Bounds from closed walks for the Hubbard model on a chain with four-rings and five sites per cell at n = 1

Spin-½ electrons move on an infinite one-dimensional lattice with sites A, B, C, D and E in each cell. Each cell's bonds, with the far end's cell offset in brackets, are of four types:
  α: A–B, B–E(1), with t = 1
  β: A–C, E–C(1), with t = 1
  γ: C–E, A–C(1), with t = 1
  δ: C–D, with t = 1.5
Coordination numbers are 3 for A and E, 2 for B, 5 for C, and 1 for D.

  H = −Σ_bonds t T_ij + Σ_sites U d_i,

with T_ij = Σ_σ (c†_iσ c_jσ + h.c.), n_i = n_i↑ + n_i↓ and d_i = n_i↑ n_i↓. Here U = 4. There is n = 1 electron per site, and e is the ground-state energy per site. What do closed walks prove about e and ⟨d⟩?

Bounds are rounded outwards (lower ones down, upper ones up). Gaps come from the printed bounds, as does the percentage after “at least”, which is rounded down.

The Langer–Mattis bound. The lattice is bipartite, with A, D and E on one side and B and C on the other, so averaging over particle–hole conjugation makes every ⟨n_iσ⟩ = ½. Then b_iσ = (2n_i,−σ − 1)c_iσ has {b, b†} = 1 and ⟨{c, b†}⟩ = 0, so c and b obey Pauli's principle as two orbitals would. Since d = (c†b + b†c)/4 + n_σ/2, H is quadratic in them apart from U/4 per site, and a level ε of the hopping matrix gives the block [[ε, 0.5], [0.5, 0]] for each spin. Filling the negative levels gives
  e ≥ 1 − avg √(ε² + 1),
where avg is the mean over that matrix's spectrum. The Fermi sea in a staggered magnetic field ±Δ has ⟨d_i⟩ = ¼ − m_i², m_i being its staggered shift of ⟨n_i↑⟩. With |U|m² ≥ 2Δm − Δ²/|U|,
  e ≤ 1 + Δ²/4 − avg √(ε² + Δ²).

At wave number k the levels solve ε⁵ − (8.25 + 4 cos k)ε³ + (6.5 − 2 cos 2k)ε = 0. Let w count the walks of j steps to each site, weighted by the product of their t. Then Σw², averaged over the start, is M_2j = avg ε^2j.
  From A (and likewise E), by j:
    1: 1 on B, C, C(1). Σw² = 3.
    2: 3 on A; 2 on E, E(1); 1.5 on D, D(1); 1 on A(−1), E(−1), A(1). Σw² = 24.5.
    3: 10.25 on C(1); 9.25 on C; 5 on B; 3 on B(−1), C(2); 2 on C(−1); 1 on B(−2), B(1). Σw² = 239.625.
    4: 24.5 on A; 22.5 on E; 18.25 on E(1); 15.375 on D(1); 14.25 on A(−1), A(1); 13.875 on D; 12.25 on E(−1); 4.5 on D(2); 4 on E(2); 3 on A(−2), D(−1), A(2); 2 on E(−2). Σw² ≈ 2491.9.
  From B, by j:
    1: 1 on A, E(1). Σw² = 2.
    2: 2 on B, C(1); 1 on C, C(2). Σw² = 10.
    3: 5 on A, E(1); 3 on E, A(1), D(1); 1.5 on D, D(2); 1 on A(−1), E(−1), A(2), E(2). Σw² = 85.5.
    4: 20.5 on C(1); 12.25 on C, C(2); 10 on B; 4 on B(−1), B(1); 2 on C(−1), C(3); 1 on B(−2), B(2). Σw² = 862.375.
    5: 42.75 on A, E(1); 36.75 on E, A(1); 30.75 on D(1); 18.375 on D, D(2); 18.25 on A(−1), E(2); 15.25 on E(−1), A(2); 3 on A(−2), D(−1), D(3), E(3); 2 on E(−2), A(3). Σw² ≈ 9152.3.
  From C, by j:
    1: 1.5 on D; 1 on A(−1), E(−1), A, E. Σw² = 6.25.
    2: 6.25 on C; 2 on B(−1), C(−1), C(1); 1 on B(−2), B. Σw² = 53.0625.
    3: 10.25 on A(−1), E; 9.375 on D; 9.25 on E(−1), A; 3 on A(−2), D(−1), D(1), E(1); 2 on E(−2), A(1). Σw² ≈ 513.14.
    4: 53.0625 on C; 29 on C(−1), C(1); 20.5 on B(−1); 12.25 on B(−2), B; 5 on C(−2), C(2); 2 on B(−3), B(1). Σw² ≈ 5276.0.
  From D, by j:
    1: 1.5 on C. Σw² = 2.25.
    2: 2.25 on D; 1.5 on A(−1), E(−1), A, E. Σw² = 14.0625.
    3: 9.375 on C; 3 on B(−1), C(−1), C(1); 1.5 on B(−2), B. Σw² ≈ 119.39.
    4: 15.375 on A(−1), E; 14.0625 on D; 13.875 on E(−1), A; 4.5 on A(−2), D(−1), D(1), E(1); 3 on E(−2), A(1). Σw² ≈ 1154.6.
Carried on to j = 6, this gives M_2 = (2 × 3 + 2 + 6.25 + 2.25)/5 = 3.3, M_4 = (2 × 24.5 + 10 + 53.0625 + 14.0625)/5 = 25.225, M_6 = 239.45625, M_8 ≈ 2455.4, M_10 ≈ 26092 and M_12 ≈ 283110. Numbers marked ≈ are rounded from exact fractions, which the later steps use.

In x = ε², the square root has negative even derivatives and positive odd ones. So Gauss's quadrature overestimates its mean, and Radau's, with an extra node at x = 0, underestimates it.
  One Gauss node, at M_2: e ≥ 1 − √(3.3 + 1) ≥ −1.0737.
  One Radau node, at M_4/M_2 = 1009/132 with weight M_2²/M_4 = 2178/5045, and Δ = 1.6: 1 + 0.64 − (2867/5045) × 1.6 − (2178/5045)√(1009/132 + 2.56) gives e ≤ −0.6483.
More nodes are zeros of the orthogonal polynomials P_(j+1) = εP_j − a_j P_(j−1), with a_j = 3.3, 2867/660, 307810/94611, ≈2.5030, ≈2.9293, ≈3.5577. An equation with ≈ has rounded coefficients, and the nodes solve the exact one. Each sum is of weight × square root, and its bound is certified from unrounded values.
  Gauss, to M_6: 11468x² − 124971x + 123124 = 0 at 1.09531 and 9.80205; 0.74678 × 1.44752 + 0.25322 × 3.28665 ≈ 1.91322, so e ≥ −0.9133.
  Radau, to M_8, Δ = 1.47: x² − 13.4x + 29.869 ≈ 0 at 2.82416 and 10.57616; 0.36401 × 1.47000 + 0.44199 × 2.23272 + 0.19400 × 3.56890 ≈ 2.21430, so e ≤ −0.6740.
  Gauss, to M_10: x³ − 16.33x² + 61.79x − 31.45 ≈ 0 at 0.60088, 4.78069 and 10.94804; 0.59329 × 1.26526 + 0.24470 × 2.40431 + 0.16201 × 3.45659 ≈ 1.89900, so e ≥ −0.8990.
  Radau, to M_12, Δ = 1.46: x³ − 19.887x² + 109.46x − 137.71 ≈ 0 at 1.78494, 6.86689 and 11.23545; 0.28088 × 1.46000 + 0.43661 × 1.97903 + 0.14958 × 2.99975 + 0.13293 × 3.65610 ≈ 2.20886, so e ≤ −0.6759.
Walks of 16 steps give −0.8959 ≤ e ≤ −0.6761, and of 24 steps give −0.8952 ≤ e ≤ −0.6761, and of 32 steps give −0.8951 ≤ e ≤ −0.6761, in <0.1 s. By Radau's rule the lower formula is at most −0.8950.

Anderson's bound instead spreads one cell of H − μN over equivalent terms of an operator h on the sites A0 B0 E0 C1 D1 E1, numbered from 1, and takes its lowest level over all particle numbers. Sites are named by position, so B1 is site B of cell 1. The best weights, at μ = 2, round to
  h = −2(T_12 + T_26)/2 − 2 T_34 − 2(T_14 + T_46)/2 − 1.5 T_45 + 2.88(d_1 + d_6)/2 + 5.12 d_3 + 4 d_2 + 4 d_4 + 4 d_5 − 1.44(n_1 + n_6)/2 − 2.56 n_3 − 2 n_2 − 2 n_4 − 2 n_5.
With 0, 1, 2, … electrons the lowest levels are about 0.00, −4.97, −8.99, −11.68, −13.45, −14.63, −15.055, −14.63, −13.45, −11.68, −8.99, −4.97, 0.00. The proved minimum gives e ≥ [−15.0546 + 2 × 5]/5 ≥ −1.0110.
Below, U varies, and the best bounds' gap is relative to |upper bound|.
U | Langer–Mattis | cluster | upper bound | gap
1 | −1.2706 | −1.4642 | −1.2143 | 4.6%
2 | −1.1192 | −1.2900 | −0.9953 | 12%
4 | −0.8951 | −1.0110 | −0.6761 | 32%
8 | −0.6239 | −0.6650 | −0.3876 | 61%
16 | −0.3739 | −0.3717 | −0.2028 | 83%
The cluster is better at U = 16. At large U the two formulas tend to −6.6/|U| and −3.3/|U|.

At U = 4, a matrix-product state of bond dimension 100 improves the upper bound to −0.7720, so at least 43% of the gap between the two 32-step bounds lies on the upper side. Thus −0.8951 ≤ e ≤ −0.7720. The lower bound comes from walks of 32 steps, by a separate certificate that is not shown. Since e is concave in U with slope ⟨d⟩, the chord to U = 8 gives ⟨d⟩ ≥ (−0.6239 + 0.7720)/4 ≥ 0.037, and that to U = 1 gives ⟨d⟩ ≤ (−0.7720 + 1.2706)/3 ≤ 0.167. Uncertified, the lower formula's slope is 0.092, and the best trial state has 0.111.